Stark shift of thymine at 8 kV/cm

Treat thymine (SMILES Cc1c[nH]c(=O)[nH]c1=O) as a rigid rotor with principal axes a, b and c, ignoring nuclear spin. Its calculated dipole (B3LYP/def2-SVPD) is 0.81 D along the a axis and 4.35 D along the b axis. With no angular momentum about the field, a state is a function of the field's direction n = (x, y, z) in the frame (a, b, c). In GHz, with its rounded rotational constants, a coupling of 0.5034 per D·kV/cm and L = −i n×∇ on the unit sphere,

H = 3.19 L_x² + 1.4 L_y² + 0.977 L_z² − 3.3x − 17.5y.

Bound its lowest eigenvalue E, and how well 8 kV/cm orients the dipole. All claims are about this model, not about experiment.

Bounds, including derived ones and any figure marked "at least", are rounded outwards (lower ones down, upper ones up), and the field term's minimum is rounded down. Gaps and percentages come from the printed bounds.

The field term alone gives E ≥ −17.8085. To use the kinetic energy, take Barta's bound E ≥ min Hψ/ψ with ψ = exp(k·n). The linear part of this local energy is (2.377k_x − 3.3)x + (4.167k_y − 17.5)y, when k_z = 0, and the rest is −3.19(n×k)_x² − 1.4(n×k)_y² − 0.977(n×k)_z². Cancelling the linear part, with k ≈ (1.39, 4.2, 0), proves E ≥ −59.0, worse than before. The better choice k = (0.4, 1.5, 0) has

Hψ/ψ ≈ −2.349x − 11.25y − 2.198x² + 1.172xy − 0.156y² − 7.402z².

Add 7.41(x² + y² + z² − 1), which is zero, and complete the squares:

5.212(x + 0.1125y − 0.2254)² + 7.188(y − 0.7642)² + 0.0085z² − 11.872.

Done in exact fractions, this gives E ≥ −11.88.

From above, k = (0.5, 2, 0) has |⟨n⟩| = coth 2|k| − 1/(2|k|) = 0.757989, with |k| = 2.06155, and energy (0.757989/2.06155)(1.1885·0.5² + 2.0835·2² − 3.3·0.5 − 17.5·2). Hence E ≤ −10.30.

For a convergent ladder, keep the spherical harmonics up to J, and within the rest replace the field term by its minimum, about −17.8085. That lowers H and leaves only shell J + 1 coupled; higher shells lie above 0.977(J + 2)(J + 3) − 17.8085. At J = 0 the coupled levels solve E = −3.3²/[3(−15.43 − E)] − 17.5²/[3(−13.64 − E)], the rest of shell 1 lies at −13.22, and the bound is the least of all these.

J | lower | Ritz (upper) | gap/|E| | time
0 | −20 | 0 | 191% | 5 ms
1 | −14.8 | −8.4 | 61% | 6 ms
2 | −11.09 | −10.17 | 8.8% | 6 ms
3 | −10.473 | −10.427 | 0.44% | 7 ms
4 | −10.4502 | −10.4485 | 0.016% | 9 ms
5 | −10.449577 | −10.449536 | 0.00039% | 10 ms
6 | −10.449565 | −10.449564 | 9.6×10⁻⁶% | 10 ms

So the exponentials miss E by 14% from below and 1.4% from above, and the ladder passes them at J = 2 and J = 3. Second-order perturbation theory, −(3.3²/2.377 + 17.5²/4.167)/3 = −26.0, is too low by at least 15. Harmonic libration about the field, with quanta 5.899 and 10.56, gives half their sum less 17.8085, or −9.58, too high by at least 0.86. Taken alone, the dipole along a gives [−1.1473, −1.1472] and the dipole along b gives [−10.163, −10.162]; their sum is too low by at least 0.85.

E is concave in the field, and its slope against the relative field is −√(3.3² + 17.5²)⟨cos⟩, for the angle between dipole and field. At 7.92 and 8.08 kV/cm it is at least −10.31319 and −10.58617, against at most −10.44956 midway. So (−10.31319 + 10.44956)/0.01 ≤ √(3.3² + 17.5²)⟨cos⟩ ≤ (−10.44956 + 10.58617)/0.01, and for thymine ⟨cos⟩ lies in [0.7657, 0.7672]. The last Ritz state has ⟨n⟩ = (0.172, 0.747, 0), uncertified, for a dipole along (0.185, 0.983, 0). The next eigenvalue of this H, 2.377 above E without a field, lies in [−4.548483, −4.548467] by the last row's matrices, which is 5.90108 to 5.90110 above it.

Gaps and ratios use the printed bounds unless stated. Intermediate decimals and uncertified values are each rounded from full precision. The comparisons with E use the table's best bounds, which are tighter than the worked exponentials'.